N-representability conditions along a potential curve: starting from one C=C bond and one C–N σ bond of the cation C=C(N)N[NH3+]

We compare three geometries.
A. The cation C₂H₈N₃⁺ (SMILES C=C(N)N[NH3+], with its heavy atoms numbered from the left). Bond lengths in Å: C1–C2 1.33; C2–N3 1.37.
B. The cation C₂H₈N₃⁺, with its C2–N3 bond stretched from 1.37 to 2.10 Å. Bond lengths in Å: C1–C2 1.33.
C. The cation C₂H₈N₃⁺, with its C2–N3 bond stretched from 1.37 to 2.90 Å. Bond lengths in Å: C1–C2 1.33.

We keep 6 electrons in 6 atom-centred combinations of RHF/6-31G orbitals, and freeze the other 34. They are 1 = sp(C2→N3), 2 = sp(N3→C2), 3 = sp(C1→C2), 4 = sp(C2→C1), 5 = p(C1), 6 = p(C2). At C, 2 = p(N3→C2).

H = Σ h_pq E_pq + ½ Σ (pq|rs)(E_pq E_rs − δ_qr E_ps), where E_pq = a_p†a_q + b_p†b_q, and a and b annihilate up and down electrons. Our bounds are for this finite model, defined by these rounded integrals, with h_pq = h_qp, (pq|rs) = (qp|rs) = (rs|pq) and all others zero. Repulsion integrals under 6 were replaced by their mean field. All energies are in millihartree. H leaves out the nuclear repulsion and the frozen electrons' energy, which change with the geometry, so only the gaps can be compared between geometries. Each integral is given at A/B/C.
h11 = −3046/−2747/−2599, h22 = −2634/−1921/−1500, h33 = −2757/−2694/−2675, h44 = −3162/−3010/−2943, h55 = −2381/−2328/−2292, h66 = −2793/−2658/−2589, h12 = −581/−131/−36, h13 = −29/28/−1, h14 = −69/−82/−96, h15 = −12/−1/11, h16 = 17/18/9, h23 = −88/−28/−14, h24 = −51/−13/7, h25 = −2/−4/−4, h26 = −13/−3/−5, h34 = −653/−661/−652, h35 = −5/−4/−5, h36 = 9/10/14, h45 = 5/6/10, h46 = −7/−7/−12, h56 = −131/−128/−123
(11|11) = 830/701/649, (11|22) = 549/354/243, (11|33) = 399/368/353, (11|44) = 662/585/548, (11|55) = 315/293/283, (11|66) = 623/569/542, (22|22) = 951/726/646, (22|33) = 273/206/163, (22|44) = 388/262/191, (22|55) = 245/184/149, (22|66) = 411/273/198, (33|33) = 823/825/823, (33|44) = 553/551/550, (33|55) = 595/606/605, (33|66) = 406/406/405, (44|44) = 860/855/852, (44|55) = 400/403/402, (44|66) = 637/636/632, (55|55) = 570/592/592, (55|66) = 328/328/327, (66|66) = 620/625/621
(12|12) = 15/9/0, (13|13) = 11/13/13, (14|14) = 59/46/38, (16|16) = 68/60/63, (24|24) = 6/0/0, (34|34) = 16/15/15, (35|35) = 69/71/71, (46|46) = 81/85/81, (56|56) = 6/0/0
(11|12) = 24/−6/−8, (11|13) = 37/34/33, (11|14) = 12/16/12, (11|34) = −10/0/−7, (11|56) = −16/−14/−14, (22|12) = 7/−16/−17, (22|13) = 25/17/10, (22|14) = 15/10/0, (22|24) = −36/−7/0, (22|56) = −22/0/0, (33|12) = 0/−8/0, (33|13) = −44/−54/−58, (33|14) = 0/0/8, (33|23) = 0/−7/−8, (33|24) = 18/7/0, (33|34) = 23/20/22, (44|12) = −7/−19/−14, (44|13) = 0/−8/−9, (44|14) = 0/0/12, (44|16) = 7/0/0, (44|24) = 30/11/8, (44|34) = 22/25/25, (55|13) = −28/−36/−39, (55|14) = 8/0/9, (55|24) = 10/0/0, (55|56) = 0/−7/−8, (66|12) = 0/−12/−10, (66|13) = 17/13/12, (66|14) = 0/0/12, (66|24) = 13/6/0, (66|56) = −7/−9/−10
(14|24) = −6/0/0, (15|35) = 0/−7/−8, (16|35) = 8/7/8, (16|36) = 6/6/7, (16|46) = 39/37/39, (34|56) = 6/6/6, (35|36) = 8/7/7, (35|46) = 23/24/24, (36|46) = 7/7/7, (45|46) = 8/7/7

We want one set of conditions that bounds the energy E of the lowest singlet well at all three geometries. Which are needed where? The variational 2-RDM (two-electron reduced density matrix) lower bound, or bootstrap, is a semidefinite program. Its unknowns are the one- and two-body moments (expectation values), and it minimizes ⟨H⟩ under conditions that the true state meets. The moments that it finds, the minimizer, need not be those of any state. They can be taken real, and averaged over spin rotations. We start with the sum rules ⟨N⟩ = 6, ⟨E_pq N⟩ = 6⟨E_pq⟩ and ⟨S²⟩ = 0, and with ⟨O†O⟩ ≥ 0 for every O that removes two electrons (the P condition), adds two (Q) or moves one (G). At each step we try further conditions, going on to larger ones, up to a limit, if none gains much. We shortlist them by their results, and from that list keep the cheapest that lowers the largest gap at least half as much as the best.

For orbital 1, say, α1 = a1†a1, β1 = b1†b1, α1′ = 1 − α1, n1 = E11, q1 = n1 − 1, S1 is its spin, and s1 projects on single occupation. Numbers are computed in floating point unless they are called proved. Proved bounds are rounded outwards. Unproved energies and gains can be off by 1 in their last digit, as we round them so that they add up. Working uses the printed numbers, an expectation value given without working uses the unrounded moments, and a 0 may be a small number rounded.

The upper bounds come from trial states. Their main configurations are given as the number of electrons in each orbital, with their weights rounded down.
At A, the lowest singlet eigenvector is at −12516.471, with 111111 20.2%, 021111 9.4%, 110211 8.3%, 112011 7.6%, 111120 7.1%, 201111 5.8%.
At B, the lowest singlet eigenvector is at −11048.524, with 111111 27.3%, 110211 11.3%, 112011 10.2%, 111120 6.6%, 201111 5.4%, 111102 5.4%.
At C, the lowest singlet eigenvector is at −10545.822, with 111111 33.2%, 110211 13.7%, 112011 12.5%, 111120 7.3%, 111102 6.6%, 110220 4.7%.

Step 1. P, Q and G leave gaps of 4.440, 6.904 and 8.611.

We look at A. We show a few of the moments, rounded, in units of 10⁻⁴. We mostly pick ones that differ a lot from the trial state's, or that a test below depends on.
moment | meaning | trial state | minimizer
S1·S2 | spin correlation of sp(C2→N3) and sp(N3→C2) | −4242 | −4297
S1·S5 | spin correlation of sp(C2→N3) and p(C1) | −147 | −219
S1·S6 | spin correlation of sp(C2→N3) and p(C2) | 136 | 207
S2·S5 | spin correlation of sp(N3→C2) and p(C1) | 135 | 202
S2·S6 | spin correlation of sp(N3→C2) and p(C2) | −147 | −218
E41 | an electron from sp(C2→N3) to sp(C2→C1) | −369 | −368
E61E64 | electrons from sp(C2→N3) to p(C2) and from sp(C2→C1) to p(C2) | −37 | −95
Against the trial state, the minimizer changes the terms of H that move no electrons by −7.22. Among the others, it saves most on moving an electron from sp(C2→N3) to sp(C2→C1) (−1.22), then two electrons from sp(C2→N3) and sp(C2→C1) to p(C2) (−0.46).

To find the numbered tests, we scan thousands of simple inequalities at the minimizer, and pick a few that it breaks, favouring short ones with a large estimated gain.

Erdahl's T1 condition is ⟨O†O + OO†⟩ ≥ 0 for any sum O of products of three annihilators. The three-body terms cancel.
(1) This tests the amplitude for moving an electron from sp(C2→N3) to sp(C1→C2) with the T1 operators u = a1a2a5, v = a1a2a6 and w = a2a3a5, writing (u,v) for ⟨u†v + vu†⟩.
(u,u) = ⟨α1α2α5 + α1′α2′α5′⟩ = ⟨¼ + ¼ q1q2 + ¼ q1q5 + ¼ q2q5 + ⅓ S1·S2 + ⅓ S1·S5 + ⅓ S2·S5⟩ = −1, which is already impossible
(v,v) = ⟨α1α2α6 + α1′α2′α6′⟩ = ⟨¼ + ¼ q1q2 + ¼ q1q6 + ¼ q2q6 + ⅓ S1·S2 + ⅓ S1·S6 + ⅓ S2·S6⟩ = 4
(w,w) = ⟨α2α3α5 + α2′α3′α5′⟩ = ⟨¼ + ¼ q2q3 + ¼ q2q5 + ¼ q3q5 + ⅓ S2·S3 + ⅓ S2·S5 + ⅓ S3·S5⟩ = 2433
(u,v) = ⟨−a6†a5 + a6†a5α1 + a6†a5α2⟩ = ⟨−⅙ E65 + ⅙ E65q1 + ⅙ E65q2 − ⅙ E15E61 − ⅙ E25E62⟩ = 3
(u,w) = ⟨a3†a1 − a3†a1α2 − a3†a1α5⟩ = ⟨⅙ E31 − ⅙ E31q2 − ⅙ E31q5 + ⅙ E21E32 + ⅙ E51E35⟩ = 83
(v,w) = ⟨−a1†a6†a5a3⟩ = ⟨−⅙ E13E65 + ⅙ E63E15⟩ = −74
For O = 17u − 10v − w, (O,O) = 289(−1) + 100(4) + 2433 − 340(3) − 34(83) + 20(−74) = −2778, which is impossible. The trial state gives 1038.

We look at B.
moment | meaning | trial state | minimizer
S1·S2 | spin correlation of sp(C2→N3) and sp(N3→C2) | −5316 | −5381
S1·S5 | spin correlation of sp(C2→N3) and p(C1) | −460 | −629
S1·S6 | spin correlation of sp(C2→N3) and p(C2) | 403 | 575
S2·S6 | spin correlation of sp(N3→C2) and p(C2) | −461 | −629
E41 | an electron from sp(C2→N3) to sp(C2→C1) | 332 | 338
Against the trial state, the minimizer changes the terms of H that move no electrons by −11.85. Among the others, it saves most on moving an electron from sp(C2→N3) to sp(C2→C1) (−1.12), then two electrons from sp(C2→N3) and sp(C2→C1) to p(C2) (−0.63), then a pair from sp(C2→N3) to sp(C2→C1) (−0.46).

(2) An odd number of electrons in sp(C2→N3), sp(N3→C2) and p(C2) leaves a net spin. With Y = q1 + q2 + q6 and T = S1 + S2 + S6, Y + 2Tz is odd, so its square is at least 1, and averaging over rotations gives 3Y² + 4T² ≥ 3.
⟨Y²⟩ = ⟨3 − s1 − s2 − s6 + 2 q1q2 + 2 q1q6 + 2 q2q6⟩ = 30000 − 7221 − 7256 − 6884 + 2(−2739) + 2(−278) + 2(240) = 3085
⟨T²⟩ = ⟨¾ s1 + ¾ s2 + ¾ s6 + 2 S1·S2 + 2 S1·S6 + 2 S2·S6⟩ = ¾(7221) + ¾(7256) + ¾(6884) + 2(−5381) + 2(575) + 2(−629) ≈ 5151
⟨3Y² + 4T² − 3⟩ = 3(3085) + 4(5151) − 30000 = −141, which is impossible. The trial state gives 99. Mixing in 141/240 ≈ 59% of the trial state would repair it, so alone it can close at most that much of the gap.

We look at C.
moment | meaning | trial state | minimizer
S1·S2 | spin correlation of sp(C2→N3) and p(N3→C2) | −6305 | −6372
S1·S5 | spin correlation of sp(C2→N3) and p(C1) | −840 | −1068
S1·S6 | spin correlation of sp(C2→N3) and p(C2) | 699 | 954
S2·S5 | spin correlation of p(N3→C2) and p(C1) | 650 | 880
E61E64 | electrons from sp(C2→N3) to p(C2) and from sp(C2→C1) to p(C2) | −63 | −171
Against the trial state, the minimizer changes the terms of H that move no electrons by −14.47. Among the others, it saves most on moving two electrons from sp(C2→N3) and sp(C2→C1) to p(C2) (−0.84), then a pair from sp(C1→C2) to p(C1) (−0.55), then a pair from sp(C2→C1) to p(C2) (−0.47).

(3) W = 8 S1·S2 + 3 S1·S5 vanishes unless sp(C2→N3) has an unpaired electron. If only orbital 2 has one too, W ≥ −6, and if only 5 has, W ≥ −9/4. If both have, W is 11/4 in the quartet and −25/4 or ¾ in the doublets. So W ≥ −(25/4) s1.
⟨(25/4) s1 + 8 S1·S2 + 3 S1·S5⟩ = (25/4)(8615) + 8(−6372) + 3(−1068) ≈ −336, which is impossible. The trial state gives 807. So alone it can close at most 336/1143 ≈ 29% of the gap.

(4) This tests the amplitude for moving two electrons from sp(C2→N3) and p(C1) to p(N3→C2) and p(C2) with the T1 operators u = b1a5a6, v = a1a5b6 and w = a2a6b6.
(u,u) = ⟨β1α5α6 + β1′α5′α6′⟩ = ⟨¼ + ¼ q1q5 + ¼ q1q6 + ¼ q5q6 − ⅓ S1·S5 − ⅓ S1·S6 + ⅓ S5·S6⟩ = 94
(v,v) = ⟨α1α5β6 + α1′α5′β6′⟩ = ⟨¼ + ¼ q1q5 + ¼ q1q6 + ¼ q5q6 + ⅓ S1·S5 − ⅓ S1·S6 − ⅓ S5·S6⟩ = 2760
(w,w) = ⟨α2α6β6 + α2′α6′β6′⟩ = ⟨½ − ½ s6 + ½ q2q6⟩ = 1583
(u,v) = ⟨−a1†b6†b1a6⟩ = ⟨⅔ S1·S6⟩ = 636
(u,w) = ⟨a2†b6†b1a5⟩ = ⟨⅙ E21E65 + ⅓ E61E25⟩ = 177
(v,w) = ⟨a2†a6†a5a1⟩ = ⟨⅙ E21E65 − ⅙ E61E25⟩ = 1494
For O = 6u − 2v + w, (O,O) = 36(94) + 4(2760) + 1583 − 24(636) + 12(177) − 4(1494) = −3109, which is impossible. The trial state gives 1347.

T2 is like T1, but for products of a creator followed by two annihilators. T2′ extends T2 by letting each of its two squares add its own single annihilators, on any of the same orbitals, to O. Braces limit O to some orbitals. Three sets in braces give the orbitals for each of O's three factors. Doublet or quartet limits O to that spin. We can ask that a few orbitals have a positive reduced density matrix, with only the electron numbers and spins that the other orbitals can complete. Its higher moments are new unknowns, shared with any other condition on those orbitals.
A condition's cost is its number of Lagrange multipliers: one for an equation or inequality, and r(r + 1)/2 for each spin block with r rows, which makes 2034 for P, Q and G. Its gain is the rise in the bound when we add it and solve again.
To search for good orbitals for a type of condition, we estimate the gains of many choices at one geometry, solve with up to three of the most promising, and list the best at that geometry. Other candidates may just take the orbitals of a numbered test. In all we solve with 16 conditions, and list 10.
condition | cost | gain at A | gain at B | gain at C | largest gap
(2) alone | 1 | 0.000 | 0.133 | 0.000 | 8.611
(3) alone | 1 | 0.000 | 0.000 | 0.205 | 8.406
(1) with any coefficients | 6 | 0.216 | 0.508 | 0.351 | 8.260
density matrix of {1,2} | 15 | 0.000 | 0.000 | 0.185 | 8.426
T1 on {6}{1,2}{5,6} | 24 | 0.003 | 0.341 | 1.098 | 7.513
T1 on {2}{1,3}{5,6} | 46 | 0.564 | 0.888 | 0.800 | 7.811
quartet T1 on {1,3,4,5,6} | 55 | 0.540 | 1.008 | 1.357 | 7.254
T2′ on {1,2} | 81 | 0.000 | 0.000 | 0.000 | 8.611
(3) for every choice of orbitals | 120 | 0.000 | 0.000 | 0.205 | 8.406
doublet T1 on {1,2}{1,2,6}{1,5,6} | 136 | 0.141 | 1.110 | 1.921 | 6.690
We keep T1 on {6}{1,2}{5,6}, and the gaps become 4.437, 6.563 and 7.513.

Step 2. The largest gap is at C.
moment | meaning | trial state | minimizer
S1·S4 | spin correlation of sp(C2→N3) and sp(C2→C1) | 96 | 128
S1·S5 | spin correlation of sp(C2→N3) and p(C1) | −840 | −1047
S2·S6 | spin correlation of p(N3→C2) and p(C2) | −851 | −1027
S3·S4 | spin correlation of sp(C1→C2) and sp(C2→C1) | −4067 | −4175
E53² | a pair from sp(C1→C2) to p(C1) | −120 | −209

(5) This tests the amplitude for moving an electron from p(C1) to p(C2) with the T1 operators u = a1a2a5 and v = a1a2a6.
(u,u) = ⟨α1α2α5 + α1′α2′α5′⟩ = ⟨¼ + ¼ q1q2 + ¼ q1q5 + ¼ q2q5 + ⅓ S1·S2 + ⅓ S1·S5 + ⅓ S2·S5⟩ = 5
(v,v) = ⟨α1α2α6 + α1′α2′α6′⟩ = ⟨¼ + ¼ q1q2 + ¼ q1q6 + ¼ q2q6 + ⅓ S1·S2 + ⅓ S1·S6 + ⅓ S2·S6⟩ = 11
(u,v) = ⟨−a6†a5 + a6†a5α1 + a6†a5α2⟩ = ⟨−⅙ E65 + ⅙ E65q1 + ⅙ E65q2 − ⅙ E15E61 − ⅙ E25E62⟩ = 24
For O = u − v, (O,O) = 5 + 11 − 2(24) = −32, which is impossible. The trial state gives 7.7.

(6) An odd number of electrons in sp(C2→N3), sp(C1→C2) and sp(C2→C1) leaves a net spin. With Y = q1 + q3 + q4 and T = S1 − S3 − S4, Y + 2Tz is odd, so 3Y² + 4T² ≥ 3.
⟨Y²⟩ = ⟨3 − s1 − s3 − s4 + 2 q1q3 + 2 q1q4 + 2 q3q4⟩ = 30000 − 8601 − 5619 − 5618 + 2(−12) + 2(−72) + 2(−4337) = 1320
⟨T²⟩ = ⟨¾ s1 + ¾ s3 + ¾ s4 − 2 S1·S3 − 2 S1·S4 + 2 S3·S4⟩ = ¾(8601) + ¾(5619) + ¾(5618) − 2(−83) − 2(128) + 2(−4175) = 6438.5
⟨3Y² + 4T² − 3⟩ = 3(1320) + 4(6438.5) − 30000 = −286, which is impossible. The trial state gives 333. So alone it can close at most 286/619 ≈ 46% of the gap.

We solve with 18 conditions, and list 8.
condition | cost | gain at A | gain at B | gain at C | largest gap
(6) alone | 1 | 0.000 | 0.030 | 0.137 | 7.376
(5) with any coefficients | 3 | 0.013 | 0.378 | 0.286 | 7.227
T1 on {1,2,6} | 37 | 0.012 | 0.333 | 0.168 | 7.345
quartet T1 on {1,3,4,5,6} | 55 | 0.601 | 1.422 | 1.609 | 5.904
(6) for every choice of orbitals | 60 | 0.000 | 0.030 | 0.137 | 7.376
T2′ on {1,2} | 81 | 0.000 | 0.000 | 0.000 | 7.513
density matrix of {1,2,6} | 105 | 0.193 | 1.153 | 1.163 | 6.350
doublet T1 on {1,4}{1,2,3}{2,3,4} | 171 | 0.685 | 1.181 | 1.403 | 6.110
We keep quartet T1 on {1,3,4,5,6}, and the gaps become 3.836, 5.141 and 5.904.

Step 3. The largest gap is at C.
moment | meaning | trial state | minimizer
q6 | excess electrons in p(C2) | −337 | −416
S1·S5 | spin correlation of sp(C2→N3) and p(C1) | −840 | −988
S2·S6 | spin correlation of p(N3→C2) and p(C2) | −851 | −975
S3·S4 | spin correlation of sp(C1→C2) and sp(C2→C1) | −4067 | −4126
E61² | a pair from sp(C2→N3) to p(C2) | −54 | −193

(7) X = −q5 − q6, or 2 less the electrons in p(C1) and p(C2), takes integer values, so X² ≥ X.
⟨X⟩ = ⟨−q5 − q6⟩ = −277 − (−416) = 139
⟨X²⟩ = ⟨2 − s5 − s6 + 2 q5q6⟩ = 20000 − 6902 − 6865 + 2(−3067) = 99
⟨½X(X − 1)⟩ = ½(99) − ½(139) = −20, which is impossible. The trial state gives 13.7.

(8) This tests the amplitude for moving an electron from sp(C2→N3) to p(N3→C2) with the T1 operators u = b1a3a4, v = b2a3a4 and w = a3a6b6.
(u,u) = ⟨β1α3α4 + β1′α3′α4′⟩ = ⟨¼ + ¼ q1q3 + ¼ q1q4 + ¼ q3q4 − ⅓ S1·S3 − ⅓ S1·S4 + ⅓ S3·S4⟩ = −11, which is already impossible
(v,v) = ⟨β2α3α4 + β2′α3′α4′⟩ = ⟨¼ + ¼ q2q3 + ¼ q2q4 + ¼ q3q4 − ⅓ S2·S3 − ⅓ S2·S4 + ⅓ S3·S4⟩ = 59
(w,w) = ⟨α3α6β6 + α3′α6′β6′⟩ = ⟨½ − ½ s6 + ½ q3q6⟩ = 1882
(u,v) = ⟨−b2†b1 + b2†b1α3 + b2†b1α4⟩ = ⟨⅙ E21 + ⅓ E21q3 + ⅓ E21q4 + ⅙ E31E23 + ⅙ E41E24⟩ = −25
(u,w) = ⟨a6†b6†b1a4⟩ = ⟨½ E61E64⟩ = −83
(v,w) = ⟨a6†b6†b2a4⟩ = ⟨½ E62E64⟩ = 11
For O = 18u + 5v + w, (O,O) = 324(−11) + 25(59) + 1882 + 180(−25) + 36(−83) + 10(11) = −7585, which is impossible. The trial state gives 5118. So alone it can close at most 7585/12703 ≈ 60% of the gap.

We solve with 37 conditions, and list 11. From a long list like this one we also drop some at random, but never the best of all at that geometry.
condition | cost | gain at A | gain at B | gain at C | largest gap
(8) alone | 1 | 0.000 | 0.012 | 0.239 | 5.665
(8) with any coefficients | 6 | 0.000 | 0.036 | 0.282 | 5.622
(7) for every choice of orbitals | 15 | 0.000 | 0.000 | 0.063 | 5.841
density matrix of {5,6} | 15 | 0.006 | 0.000 | 0.104 | 5.800
T1 on {1,3,4} | 37 | 0.100 | 0.176 | 0.286 | 5.618
quartet T1 on {1,2,4,5,6} | 55 | 0.186 | 0.071 | 0.073 | 5.831
quartet T1 | 210 | 0.282 | 0.286 | 0.249 | 5.655
density matrices of {1,2,5}, {1,2,6} and {1,3,4} | 315 | 0.450 | 1.095 | 1.252 | 4.652
density matrix of {1,2,5,6} | 860 | 0.820 | 1.241 | 1.795 | 4.109
T1 on {1,3,4,5,6} | 875 | 1.017 | 1.514 | 2.265 | 3.639
T1 on {1,2,6}{1,4,6}{1,2,3,5} | 1126 | 1.993 | 2.269 | 2.601 | 3.303
We keep the density matrix of {1,2,5,6}, and the gaps become 3.016, 3.900 and 4.109.

Step 4. The largest gap is at C.
moment | meaning | trial state | minimizer
S1·S5 | spin correlation of sp(C2→N3) and p(C1) | −840 | −943
S1·S6 | spin correlation of sp(C2→N3) and p(C2) | 699 | 768
S2·S6 | spin correlation of p(N3→C2) and p(C2) | −851 | −951
E31 | an electron from sp(C2→N3) to sp(C1→C2) | 589 | 608
E61E64 | electrons from sp(C2→N3) to p(C2) and from sp(C2→C1) to p(C2) | −63 | −181

We solve with 10 conditions, and list 6.
condition | cost | gain at A | gain at B | gain at C | largest gap
density matrix of {3,4,5} | 105 | 0.046 | 0.052 | 0.219 | 3.890
quartet T1 | 210 | 0.148 | 0.216 | 0.141 | 3.968
density matrices of {1,3,4}, {2,3,4}, {3,4,5} and {3,4,6} | 420 | 0.439 | 0.457 | 0.461 | 3.648
density matrix of {1,3,4,6} | 860 | 1.562 | 1.883 | 1.963 | 2.146
T1 on {1,2,3,4,6} | 875 | 1.095 | 0.931 | 0.763 | 3.346
T1 on {1,3,4,5,6} | 875 | 0.880 | 1.120 | 1.460 | 2.780
We keep the density matrix of {1,3,4,6}, and the gaps become 1.454, 2.017 and 2.146.

Step 5. The largest gap is at C.
moment | meaning | trial state | minimizer
S1·S5 | spin correlation of sp(C2→N3) and p(C1) | −840 | −895
S2·S3 | spin correlation of p(N3→C2) and sp(C1→C2) | 64 | 32
S2·S6 | spin correlation of p(N3→C2) and p(C2) | −851 | −901
E32 | an electron from p(N3→C2) to sp(C1→C2) | −308 | −238
E41 | an electron from sp(C2→N3) to sp(C2→C1) | 544 | 554

We solve with 15 conditions, and list 8.
condition | cost | gain at A | gain at B | gain at C | largest gap
density matrix of {1,2,4} | 105 | 0.025 | 0.052 | 0.111 | 2.035
quartet T1 | 210 | 0.106 | 0.107 | 0.098 | 2.048
density matrices of {1,2,3}, {1,2,4}, {1,3,5} and {1,4,5} | 420 | 0.026 | 0.054 | 0.119 | 2.027
T2′ on {1,2,3} | 606 | 0.000 | 0.000 | 0.000 | 2.146
density matrix of {1,4,5,6} | 860 | 0.480 | 0.683 | 0.793 | 1.353
T1 on {1,2,3,4,6} | 875 | 0.274 | 0.302 | 0.333 | 1.813
all of T1 | 2695 | 0.921 | 0.932 | 0.964 | 1.182
quartet T2 on {1,2,4,5,6}†{1,3,4,5,6}{2,3,4,5,6} | 2850 | 0.678 | 0.725 | 0.552 | 1.594
We keep the density matrix of {1,4,5,6}, and the gaps become 0.974, 1.334 and 1.353.

Step 6. The largest gap is at C.
moment | meaning | trial state | minimizer
S1·S5 | spin correlation of sp(C2→N3) and p(C1) | −840 | −863
S1·S6 | spin correlation of sp(C2→N3) and p(C2) | 699 | 717
S2·S6 | spin correlation of p(N3→C2) and p(C2) | −851 | −876
E32 | an electron from p(N3→C2) to sp(C1→C2) | −308 | −240
E41 | an electron from sp(C2→N3) to sp(C2→C1) | 544 | 551

We solve with 7 conditions, and list 5.
condition | cost | gain at A | gain at B | gain at C | largest gap
quartet T1 | 210 | 0.083 | 0.073 | 0.071 | 1.282
density matrices of {1,2,3}, {1,2,4} and {1,3,5} | 315 | 0.013 | 0.018 | 0.088 | 1.316
density matrix of {1,2,3,6} | 860 | 0.442 | 0.355 | 0.416 | 0.979
density matrix of {1,2,3,4} | 860 | 0.501 | 0.552 | 0.546 | 0.807
doublet T1 | 2485 | 0.636 | 0.649 | 0.660 | 0.693
We keep the density matrix of {1,2,3,4}, and the gaps become 0.473, 0.782 and 0.807.

The non-parallelity error, the largest gap less the smallest, has gone from 4.171 to 0.334. For comparison, P, Q and G would leave 0.651, 1.492 and 1.679 with all of T1 at a cost of 2695, or 0.078, 0.264 and 0.346 with all of T2′ at a cost of 30201.

For the conditions that we kept, the Lagrange multipliers write H as a constant plus terms with nonnegative expectation values (a sum-of-squares certificate, too long to print). Rounding them and the trial states, checking in exact arithmetic and rounding the result outwards proves −12516.945 ≤ E(A) ≤ −12516.470, −11049.307 ≤ E(B) ≤ −11048.524 and −10546.630 ≤ E(C) ≤ −10545.821.
Evaluating the certificate in the trial state shows where the remaining gap at C is, rounded so as to add up: 0.054 in P, 0.056 in Q, 0.437 in G, 0.035 in quartet T1 on {1,3,4,5,6}, 0.066 in the density matrix of {1,2,5,6}, 0.058 in the density matrix of {1,3,4,6}, 0.040 in the density matrix of {1,4,5,6} and 0.061 in the density matrix of {1,2,3,4}. The other condition has under 0.001.